Ranking 4 shapes of H₆⁵⁺

Shape I: Sites 1–6 are fixed at (0,0,1), (0,1,0), (0,2,1), (1,1,1), (2,0,1) and (2,2,1), in units of 2.2/√2.
Shape II: Sites 1–6 are fixed at (0,1,1), (1,1,0), (1,3,0), (2,0,0), (2,2,0) and (3,2,1), in units of 2.2/√2.
Shape III: Sites 1–6 are fixed at (0,0,2), (0,1,1), (0,2,0), (0,2,2), (1,1,2) and (2,2,2), in units of 2.2/√2.
Shape IV: Sites 1–6 are fixed at (0,0,0), (0,1,1), (0,2,0), (1,0,1), (1,1,2) and (2,0,0), in units of 2.2/√2.
Each site holds a proton. An electron in ℝ³ has H = −½Δ − Σ Zᵢ/rᵢ in atomic units, Zᵢ being the 6 charges and rᵢ its distances to them. How do I, II, III and IV rank by the ground energy E, and by E + U with the nuclear repulsion U?

Bounds are rounded outwards (lower ones down, upper ones up). Differences and the percentage come from the printed bounds.

First, each one's point group, its repulsion, and the upper bound from an atomic orbital exp(−Zᵢrᵢ) on the best site:
I (Cs): U = 7/2.2 + 4/√9.68 + 2/√14.52 + 2/4.4 is in [5.446876, 5.446877]. Site 4 feels the potential 5/2.2 ≈ 2.27, and gives E ≤ −2.68.
II (C₂): U = 5/2.2 + 2/√9.68 + 6/√14.52 + 2/√24.2 is in [4.896701, 4.896702]. Site 2 feels the potential 3/2.2 + 1/3.11 + 1/3.81 ≈ 1.95, and gives E ≤ −2.39.
III (Cs): U = 7/2.2 + 3/√9.68 + 2/√14.52 + 3/4.4 is in [5.352736, 5.352737]. Site 2 feels the potential 4/2.2 + 1/3.81 ≈ 2.08, and gives E ≤ −2.50.
IV (Cs): U = 7/2.2 + 2/√9.68 + 5/√14.52 + 1/4.4 is in [5.364074, 5.364075]. Site 2 is as in III.

By Lieb's monotonicity theorem, E can't fall if none of the 15 distances shrinks.
E(IV) ≤ E(II): sending IV's sites 1–6 to II's 3, 2, 1, 5, 4, 6 stretches R₁₂ from 2.2 to 3.11, R₁₃ from 3.11 to 3.81, R₁₅ from 3.81 to 4.92, R₁₆ from 3.11 to 3.81, R₃₆ from 4.4 to 4.92 and R₄₅ from 2.2 to 3.11.

Write E = −k²/2. Relative to −½Δ + k²/2, each k/rᵢ has the eigenvalue 1/n on the nth shell of Sturmians (hydrogen orbitals with exponent k) about its site. Raising these to 1/(N+1) past shell N can only strengthen the attraction, and dropping them only weaken it, so finite matrices enclose E (Birman–Schwinger). The table has these enclosures, and how many of the 6 pairs they order.
N | I | II | III | IV | by E | by E+U | time
2 | [−3.69, −1.69] | [−3.65, −1.49] | [−3.69, −1.68] | [−3.69, −1.67] | 0 | 0 | 60 ms
4 | [−2.88, −2.60] | [−2.67, −2.30] | [−2.86, −2.53] | [−2.85, −2.53] | 0 | 0 | 70 ms
6 | [−2.832, −2.793] | [−2.599, −2.542] | [−2.799, −2.752] | [−2.789, −2.743] | 4 | 4 | 0.2 s
8 | [−2.824, −2.806] | [−2.587, −2.564] | [−2.790, −2.770] | [−2.780, −2.760] | 5 | 6 | 0.9 s
10 | [−2.8203, −2.8114] | [−2.583, −2.571] | [−2.7859, −2.7759] | [−2.776, −2.765] | 5 | 6 | 4.4 s

N = 10 leaves open III/IV in E. The ground state is invariant under its point group, and the same shells give a floor ρ under the second invariant level. So an invariant Gaussian trial function with variance σ² has Temple's E ≥ ⟨H⟩ − σ²/(ρ − ⟨H⟩).
III: 390 functions (12 s) give E ≤ ⟨H⟩ ≤ −2.7823363 and σ² ≤ 3.93×10⁻⁵; with ρ = −2.19, E(III) ≥ −2.7823363 − 3.93×10⁻⁵/0.5923363 ≥ −2.782403.
IV: 390 functions (12 s) give E ≤ ⟨H⟩ ≤ −2.7724597 and σ² ≤ 4.38×10⁻⁵; with ρ = −2.22, E(IV) ≥ −2.7724597 − 4.38×10⁻⁵/0.5524597 ≥ −2.772539.

With the best bounds above, the differences in E are III − I in [0.0289, 0.0380], IV − III in [0.00979, 0.00995] and II − IV in [0.189, 0.202]. So I < III < IV < II. The widest enclosure is 5.3% of the least difference between I and II, 0.2284. Despite a smaller U, III binds the electron better than IV. The differences in E + U are III − II in [0.244, 0.257], IV − III in [0.02113, 0.02129] and I − IV in [0.0349, 0.0440]. So II < III < IV < I.